A sum of squares for an Anderson impurity model on an open chain of four sites

The operator cᵢσ removes an electron of spin σ, with nᵢσ = c†ᵢσcᵢσ and nᵢ = nᵢ↑ + nᵢ↓. Summing over both spins, over all sites and over the bonds 1–2, 2–3, 3–4, H = −Σ t(c†ᵢσcⱼσ + h.c.) + Σ U nᵢ↑nᵢ↓ + Σ ε nᵢ. There are N particles. Enclose the lowest eigenvalue E₀ for
  (a) t = 2 on 3–4 and 1 elsewhere; U = 2 on site 1 and 0 elsewhere; ε = −1 on site 1 and 0 elsewhere; N = 5
  (b) t = 1; U = 4 on site 1 and 0 elsewhere; ε = −4 on site 1 and 0 elsewhere; N = 4

Bounds are rounded outwards (lower ones down, upper ones up). Unless stated otherwise, percentages come from the rounded numbers as printed.

(a) The aim is to write the energy as a constant plus squares A†A, whose means cannot be negative. H is unchanged by complex conjugation and ↑ ↔ ↓. Average the ground state over the group that these generate, and write ≃ between operators that then have equal means. Then H ≃ −2n₁↑ − 4c†₁↑c₂↑ − 4c†₂↑c₃↑ − 8c†₃↑c₄↑ + 2n₁↑n₁↓. Take
  A₁ = 3c₁↑ − 3c₂↑ + 6c₃↑ − 5c₄↑
    A₁†A₁ = 9n₁↑ + 9n₂↑ + 36n₃↑ + 25n₄↑ − (9c†₁↑c₂↑ − 18c†₁↑c₃↑ + 15c†₁↑c₄↑ + 18c†₂↑c₃↑ − 15c†₂↑c₄↑ + 30c†₃↑c₄↑ + h.c.) ≃ 9n₁↑ + 9n₂↑ + 36n₃↑ + 25n₄↑ − 18c†₁↑c₂↑ + 36c†₁↑c₃↑ − 30c†₁↑c₄↑ − 36c†₂↑c₃↑ + 30c†₂↑c₄↑ − 60c†₃↑c₄↑
  A₂ = c†₁↑ − c†₂↑ − 10c†₃↑ − 10c†₄↑
    A₂†A₂ = 202 − n₁↑ − n₂↑ − 100n₃↑ − 100n₄↑ + (c†₁↑c₂↑ + 10c†₁↑c₃↑ + 10c†₁↑c₄↑ − 10c†₂↑c₃↑ − 10c†₂↑c₄↑ − 100c†₃↑c₄↑ + h.c.) ≃ 202 − n₁↑ − n₂↑ − 100n₃↑ − 100n₄↑ + 2c†₁↑c₂↑ + 20c†₁↑c₃↑ + 20c†₁↑c₄↑ − 20c†₂↑c₃↑ − 20c†₂↑c₄↑ − 200c†₃↑c₄↑
  A₃ = 3c†₁↑ + 5c†₂↑ + 2c†₃↑
    A₃†A₃ = 38 − 9n₁↑ − 25n₂↑ − 4n₃↑ − (15c†₁↑c₂↑ + 6c†₁↑c₃↑ + 10c†₂↑c₃↑ + h.c.) ≃ 38 − 9n₁↑ − 25n₂↑ − 4n₃↑ − 30c†₁↑c₂↑ − 12c†₁↑c₃↑ − 20c†₂↑c₃↑
  A₄ = c†₁↑c†₁↓ (a Q condition, as squares of pairs c†c† are called)
    A₄†A₄ = 1 − n₁↑ − n₁↓ + n₁↑n₁↓ ≃ 1 − 2n₁↑ + n₁↑n₁↓
  (Σn − 5) ≃ −5 + 2n₁↑ + 2n₂↑ + 2n₃↑ + 2n₄↑, whose mean is 0
Let W = 2A₁†A₁ + 3A₂†A₂ + 11A₃†A₃ + 178A₄†A₄ + 130(Σn − 5), and compare it with the energy term by term:
operator | coefficient in W | in 90H
c†₁↑c₂↑ | 2·(−18) + 3·2 + 11·(−30) = −360 | −360
c†₂↑c₃↑ | 2·(−36) + 3·(−20) + 11·(−20) = −352 | −360
c†₃↑c₄↑ | 2·(−60) + 3·(−200) = −720 | −720
n₁↑n₁↓ | 178 | 180
n₁↑ | 2·9 + 3·(−1) + 11·(−9) + 178·(−2) + 130·2 = −180 | −180
c†₁↑c₃↑ | 2·36 + 3·20 + 11·(−12) = 0 | 0
c†₁↑c₄↑ | 2·(−30) + 3·20 = 0 | 0
n₂↑ | 2·9 + 3·(−1) + 11·(−25) + 130·2 = 0 | 0
c†₂↑c₄↑ | 2·30 + 3·(−20) = 0 | 0
n₃↑ | 2·36 + 3·(−100) + 11·(−4) + 130·2 = −12 | 0
n₄↑ | 2·25 + 3·(−100) + 130·2 = 10 | 0
1 | 3·202 + 11·38 + 178 + 130·(−5) = 552 | 0
So 90H ≃ W − 552 + 12n₃↑ − 10n₄↑ − 8c†₂↑c₃↑ + 2n₁↑n₁↓. As ⟨W⟩ ≥ 0 and products of n's have means in [0, 1] and the other terms in [−½, ½], E₀ ≥ (−552 − 10 − 4)/90 = −283/45 ≥ −6.2889.

For an upper bound, take the state (unnormalized; a ket lists its sites' occupations 0, ↑, ↓ or 2, and its own creation operators stand in the order of those sites, ↑ before ↓):
  2|2↑20⟩ + 2|2↑↑↓⟩ − 2|2↑↓↑⟩ + 2|2↑02⟩ − |202↑⟩ − 3|↑220⟩ − 4|↑2↑↓⟩ + 4|↑2↓↑⟩ − 4|↑202⟩ − |↑↑↓2⟩ − 2|↑↓2↑⟩ + 2|↑↓↑2⟩ on sites 1, 2, 3 and 4, with ⟨c†₁↑c₂↑⟩ = 0, ⟨c†₁↓c₂↓⟩ = 32/83, ⟨c†₂↑c₃↑⟩ = 18/83, ⟨c†₂↓c₃↓⟩ = 4/83, ⟨c†₃↑c₄↑⟩ = 36/83, ⟨c†₃↓c₄↓⟩ = 40/83, ⟨n₁↑n₁↓⟩ = ⟨n₁↓⟩ = 17/83, ⟨n₁↑⟩ = 1
This gives −2·(32/83) − 2·(18/83) − 2·(4/83) − 4·(36/83) − 4·(40/83) = −412/83 from the hopping, 2·(17/83) = 34/83 from the interaction and −1 − 17/83 = −100/83 from the site terms. So ⟨H⟩ = −478/83 ≤ −5.7590.

Hence −6.2889 ≤ E₀ ≤ −5.7590, a gap of 11% of the energy that the trial state gains by hopping (4.964). Numerically (uncertified) E₀ ≈ −6.0717, so the upper bound has 59% of the slack. Of the unrounded lower bound's slack in the ground state, in shares rounded to add up, the squares in turn hold 20%, 1%, 2%, 10%, and the leftover terms 67%.

(b) Average as before. Then H ≃ −8n₁↑ − 4c†₁↑c₂↑ − 4c†₂↑c₃↑ − 4c†₃↑c₄↑ + 4n₁↑n₁↓. Take
  A₁ = 3c₁↑ − 5c₂↑ + 10c₃↑ − 10c₄↑ − 3n₁↓c₁↑
    A₁†A₁ = 9n₁↑ + 25n₂↑ + 100n₃↑ + 100n₄↑ − 9n₁↑n₁↓ − (15c†₁↑c₂↑ − 30c†₁↑c₃↑ + 30c†₁↑c₄↑ + 50c†₂↑c₃↑ − 50c†₂↑c₄↑ + 100c†₃↑c₄↑ − 15n₁↓c†₁↑c₂↑ + 30n₁↓c†₁↑c₃↑ − 30n₁↓c†₁↑c₄↑ + h.c.) ≃ 9n₁↑ + 25n₂↑ + 100n₃↑ + 100n₄↑ − 30c†₁↑c₂↑ + 60c†₁↑c₃↑ − 60c†₁↑c₄↑ − 100c†₂↑c₃↑ + 100c†₂↑c₄↑ − 200c†₃↑c₄↑ − 9n₁↑n₁↓ + 30n₁↑c†₁↓c₂↓ − 60n₁↑c†₁↓c₃↓ + 60n₁↑c†₁↓c₄↓
  A₂ = 2c₁↑ − 10c₂↑ + 5c₃↑ + 7n₁↓c₁↑
    A₂†A₂ = 4n₁↑ + 100n₂↑ + 25n₃↑ + 77n₁↑n₁↓ − (20c†₁↑c₂↑ − 10c†₁↑c₃↑ + 50c†₂↑c₃↑ + 70n₁↓c†₁↑c₂↑ − 35n₁↓c†₁↑c₃↑ + h.c.) ≃ 4n₁↑ + 100n₂↑ + 25n₃↑ − 40c†₁↑c₂↑ + 20c†₁↑c₃↑ − 100c†₂↑c₃↑ + 77n₁↑n₁↓ − 140n₁↑c†₁↓c₂↓ + 70n₁↑c†₁↓c₃↓
  A₃ = 14c†₁↑ + 4c†₂↑ − 2c†₄↑ − 7n₁↓c†₁↑
    A₃†A₃ = 216 − 196n₁↑ − 147n₁↓ − 16n₂↑ − 4n₄↑ + 147n₁↑n₁↓ − (56c†₁↑c₂↑ − 28c†₁↑c₄↑ − 8c†₂↑c₄↑ − 28n₁↓c†₁↑c₂↑ + 14n₁↓c†₁↑c₄↑ + h.c.) ≃ 216 − 343n₁↑ − 16n₂↑ − 4n₄↑ − 112c†₁↑c₂↑ + 56c†₁↑c₄↑ + 16c†₂↑c₄↑ + 147n₁↑n₁↓ + 56n₁↑c†₁↓c₂↓ − 28n₁↑c†₁↓c₄↓
  A₄ = 2c†₁↑ + 4c†₂↑ + 5c†₃↑ + 4c†₄↑
    A₄†A₄ = 61 − 4n₁↑ − 16n₂↑ − 25n₃↑ − 16n₄↑ − (8c†₁↑c₂↑ + 10c†₁↑c₃↑ + 8c†₁↑c₄↑ + 20c†₂↑c₃↑ + 16c†₂↑c₄↑ + 20c†₃↑c₄↑ + h.c.) ≃ 61 − 4n₁↑ − 16n₂↑ − 25n₃↑ − 16n₄↑ − 16c†₁↑c₂↑ − 20c†₁↑c₃↑ − 16c†₁↑c₄↑ − 40c†₂↑c₃↑ − 32c†₂↑c₄↑ − 40c†₃↑c₄↑
  (Σn − 4) ≃ −4 + 2n₁↑ + 2n₂↑ + 2n₃↑ + 2n₄↑, whose mean is 0
Let W = A₁†A₁ + A₂†A₂ + 2A₃†A₃ + 4A₄†A₄ − 14(Σn − 4):
operator | in W | in 90H
c†₁↑c₂↑ | −30 − 40 + 2·(−112) + 4·(−16) = −358 | −360
c†₂↑c₃↑ | −100 − 100 + 4·(−40) = −360 | −360
c†₃↑c₄↑ | −200 + 4·(−40) = −360 | −360
n₁↑n₁↓ | −9 + 77 + 2·147 = 362 | 360
n₁↑ | 9 + 4 + 2·(−343) + 4·(−4) − 14·2 = −717 | −720
n₂↑ | 25 + 100 + 2·(−16) + 4·(−16) − 14·2 = 1 | 0
c†₂↑c₄↑ | 100 + 2·16 + 4·(−32) = 4 | 0
n₁↑c†₁↓c₂↓ | 30 − 140 + 2·56 = 2 | 0
n₃↑ | 100 + 25 + 4·(−25) − 14·2 = −3 | 0
c†₁↑c₃↑ | 60 + 20 + 4·(−20) = 0 | 0
n₁↑c†₁↓c₃↓ | −60 + 70 = 10 | 0
n₄↑ | 100 + 2·(−4) + 4·(−16) − 14·2 = 0 | 0
c†₁↑c₄↑ | −60 + 2·56 + 4·(−16) = −12 | 0
n₁↑c†₁↓c₄↓ | 60 + 2·(−28) = 4 | 0
1 | 2·216 + 4·61 − 14·(−4) = 732 | 0
So 90H ≃ W − 732 − 3n₁↑ − n₂↑ + 3n₃↑ − 2c†₁↑c₂↑ + 12c†₁↑c₄↑ − 4c†₂↑c₄↑ − 2n₁↑n₁↓ − 2n₁↑c†₁↓c₂↓ − 10n₁↑c†₁↓c₃↓ − 4n₁↑c†₁↓c₄↓. Thus E₀ ≥ (−732 − 3 − 1 − 1 − 6 − 2 − 2 − 1 − 5 − 2)/90 = −151/18 ≥ −8.3889.

For an upper bound, fill the orthogonal orbitals (−1, 0, 1, 1) and (3, 3, 2, 1) with both spins. Then γᵢⱼ = ⟨c†ᵢcⱼ⟩ for one spin is the sum of vᵢvⱼ/|v|² over the orbitals v, so γ₁₁ = 50/69, γ₂₂ = γ₁₂ = 9/23, γ₃₃ = 35/69, γ₄₄ = 26/69, γ₂₃ = 6/23, γ₃₄ = 29/69. By Wick's theorem, ⟨nᵢnⱼ⟩ = γᵢᵢγⱼⱼ − γᵢⱼ², without the last term for opposite spins, so ⟨n₁↑n₁↓⟩ = 2500/4761. This gives −4·(9/23) − 4·(6/23) − 4·(29/69) = −296/69 from the hopping, 4·(2500/4761) = 10000/4761 from the interaction and −8·(50/69) = −400/69 from the site terms. So ⟨H⟩ ≤ −7.9865.

Hence −8.3889 ≤ E₀ ≤ −7.9865, a gap of 9.4% of the energy that the trial state gains by hopping (4.290). Numerically E₀ ≈ −8.1259, so the lower bound has 65% of the slack. The squares hold 9%, 8%, 5%, 2%, and the leftover terms 76%.